Exactly solvable pieces for the spin-1/2 Heisenberg model on the frustrated bilayer honeycomb lattice, J = (−2/3, 3/4, 1)

Spins 1/2 sit on the infinite frustrated bilayer honeycomb lattice. Its 2D cell has four sites (A1 to A4), and A4(−1,0) is A4 shifted by (−1,0) cells. Each cell's 14 bonds form three symmetry classes:
class 1, J₁ = −2/3: A1–A4, A1–A4(−1,0), A1–A4(0,−1), A2–A3, A2–A3(1,0), A2–A3(0,1) (in a layer, making separate nets)
class 2, J₂ = 3/4: A1–A3, A2–A4 (rungs, making dimers)
class 3, J₃ = 1: A1–A2, A1–A2(−1,0), A1–A2(0,−1), A3–A4, A3–A4(−1,0), A3–A4(0,−1) (diagonals between the layers, making separate nets)
H = Σ J Sᵢ·Sⱼ counts each bond once, with ħ = 1. Bound the ground-state energy per site, e.

Decimal bounds are rounded outwards (lower ones down, upper ones up). Gaps and percentages come from the printed numbers.

Let cₖ be the mean of ⟨S·S⟩ over class k. The classes have 3/2, 1/2 and 3/2 bonds per site, so e = −c₁ + (3/8)c₂ + (3/2)c₃. An operator inequality on a small piece, averaged over its symmetry copies, constrains c₁, c₂ and c₃ in any state. Minimizing e under such constraints gives a lower bound. A piece's sites are numbered as listed, and a sum of spins shares its letter with its quantum number.

Single bonds allow −3/4 ≤ c₁, c₂, c₃ ≤ 1/4, so e ≥ −53/32, with the optimum c = (1/4, −3/4, −3/4).

Stars.
(a) On the three-arm star {A1, A2, A2(−1,0), A2(0,−1)}, K = S₂+S₃+S₄ and T = S₁+K give S₁·K = (1/2)T(T+1) − (1/2)K(K+1) − 3/8, with minimum −5/4 at (K, T) = (3/2, 1) (next −3/4 at (1/2, 0), then 1/4 at (1/2, 1)). Its three bonds of class 3 give 3c₃ ≥ −5/4, which the last optimum's −9/4 violates.
(b) On the four-arm star {A1, A2, A3, A2(−1,0), A2(0,−1)}, K = S₂+S₃+S₄+S₅ and T = S₁+K give S₁·K = (1/2)T(T+1) − (1/2)K(K+1) − 3/8, with minimum −3/2 at (K, T) = (2, 3/2) (next −1 at (1, 1/2), then 0 at (0, 1/2)). Its bonds 1–3 (class 2) and 1–2, 1–4, 1–5 (class 3) give c₂ + 3c₃ ≥ −3/2, which the last optimum's −3 violates.
By c₁ ≤ 1/4, (a) and (b), e = (−c₁) + (1/8)(3c₃) + (3/8)(c₂ + 3c₃) ≥ −1/4 − 5/32 − 9/16 = −31/32, now at c = (1/4, −1/4, −5/12).

Simplices.
(c) On the triangle {A1, A2, A3}, T = S₁+S₂+S₃ gives S₁·S₂ + S₁·S₃ + S₂·S₃ = (1/2)T(T+1) − 9/8, with minimum −3/4 at T = 1/2 (next 3/4 at 3/2). Its bonds 2–3 (class 1), 1–3 (class 2) and 1–2 (class 3) give c₁ + c₂ + c₃ ≥ −3/4, which the last optimum's −5/12 satisfies.
They gain nothing, as c = (1/4, −1/4, −5/12) still satisfies the one inequality kept for these pieces.

Complete multipartite pieces.
(d) On the square {A1, A4, A2, A3} (opposite corners first), K = S₁+S₂, L = S₃+S₄ and T = K+L give K·L = (1/2)T(T+1) − (1/2)L(L+1) − (1/2)K(K+1), with minimum −2 at (K, L, T) = (1, 1, 0) (next −1 at (1, 1, 1)). Its bonds 1–4, 2–3 (class 2) and 1–3, 2–4 (class 3) give 2c₂ + 2c₃ ≥ −2, which the last optimum's −4/3 satisfies.
They gain nothing, as c = (1/4, −1/4, −5/12) still satisfies all 3 inequalities kept for these pieces. The others are 2c₁ + 2c₂ ≥ −2, from equal weights on the square {A1, A2, A3, A4} (opposite corners first); and 6c₁ + 6c₃ ≥ −4, from equal weights on the complete bipartite graph of 2 + 6 sites {A1, A3, A2, A4, A2(−1,0), A2(0,−1), A4(−1,0), A4(0,−1)}.

Pieces with weighted inner bonds gain nothing, as c = (1/4, −1/4, −5/12) still satisfies all 87 inequalities kept for these pieces, which aren't listed here.

Trial states give upper bounds.
Put A2 and A3 down and A1 and A4 up in every cell. Then 0 of 6, 2 of 2 and 6 of 6 bonds are antiparallel, so c = (1/4, −1/4, −1/4) and e ≤ −23/32 = −0.71875.
On each antiparallel bond, with i up and j down, now apply exp(−2iθ SˣᵢSʸⱼ), and write s = sin θ, u = cos θ. These gates commute, and a partner of spin S shortens a site's mean spin by u^(2S). Summing 2S over a site's partners gives m = 4. With g = uᵐ⁻¹, a gated bond's ⟨S·S⟩ is multiplied by gᵢgⱼ + s(gᵢ + gⱼ), and any other's by u^(2S) for each partner that its ends don't share:
  c₁ = (1/4)u⁴
  c₂ = −(1/4)u⁶ − (1/2)su³
  c₃ = −(1/4)u⁶ − (1/2)su³
At s = 0.21, c ≈ (0.2284, −0.3165, −0.3165) and e ≤ −0.8218.

Each row keeps the pieces above it, except in the last column. Gaps run from the exact fractions above to the −0.8218 of the gated state, relative to its magnitude.
pieces added | inequalities kept for these pieces (the strongest for each left side) | e ≥ | gap | e ≥ from these and single bonds
single bonds | 6 | −1.6563 | 102% | −1.6563
stars | 17 | −0.9688 | 18% | −0.9688
simplices | 1 | −0.9688 | 18% | −1.4688
complete multipartite pieces | 3 | −0.9688 | 18% | −1.4688
pieces with weighted inner bonds | 87 | −0.9688 | 18% | −0.9688
The last column also rests on:
  c₁ + 2c₂ + 6c₃ ≥ −11/4, from weights 2 (1–2, 1–3, 1–4, 1–5) and 1 (4–5) on the 5-site piece {A1, A2, A2(−1,0), A3, A2(0,−1)}
  −12c₁ − 4c₂ + 3c₃ ≥ −13/4, from weights 1 (2–3, 2–4, 2–5) and −4 (1–2, 1–3, 1–4, 1–5) on the 5-site piece {A1, A3, A4, A4(−1,0), A4(0,−1)}
  for simplices, e = (11/8)(−c₁) + (9/8)c₃ + (3/8)(c₁ + c₂ + c₃) ≥ −11/32 − 27/32 − 9/32 = −47/32
  for complete multipartite pieces, e = (−c₁) + (9/8)c₃ + (3/16)(2c₂ + 2c₃) ≥ −1/4 − 27/32 − 3/8 = −47/32
  for pieces with weighted inner bonds, e = (15/16)(−c₁) + (19/80)(c₁ + 2c₂ + 6c₃) + (1/40)(−12c₁ − 4c₂ + 3c₃) ≥ −15/64 − 209/320 − 13/160 = −31/32
Of the inequalities kept in all rows together, 100 aren't printed above, as no bound in the table needs them.

So −0.9688 ≤ e ≤ −0.8218. The gated state leaves slack 0.0216 in c₁ ≤ 1/4, 0.3005 in (a) and 0.2340 in (b). Multiplied by 1, 1/8 and 3/8, that is 14.7%, 25.6% and 59.7% of the gap of 0.1470. With e ≤ −0.8218, single bonds and the lettered inequalities force c₁ ≥ 0.103; c₂ ≤ 0.142; −0.417 ≤ c₃ ≤ −0.193.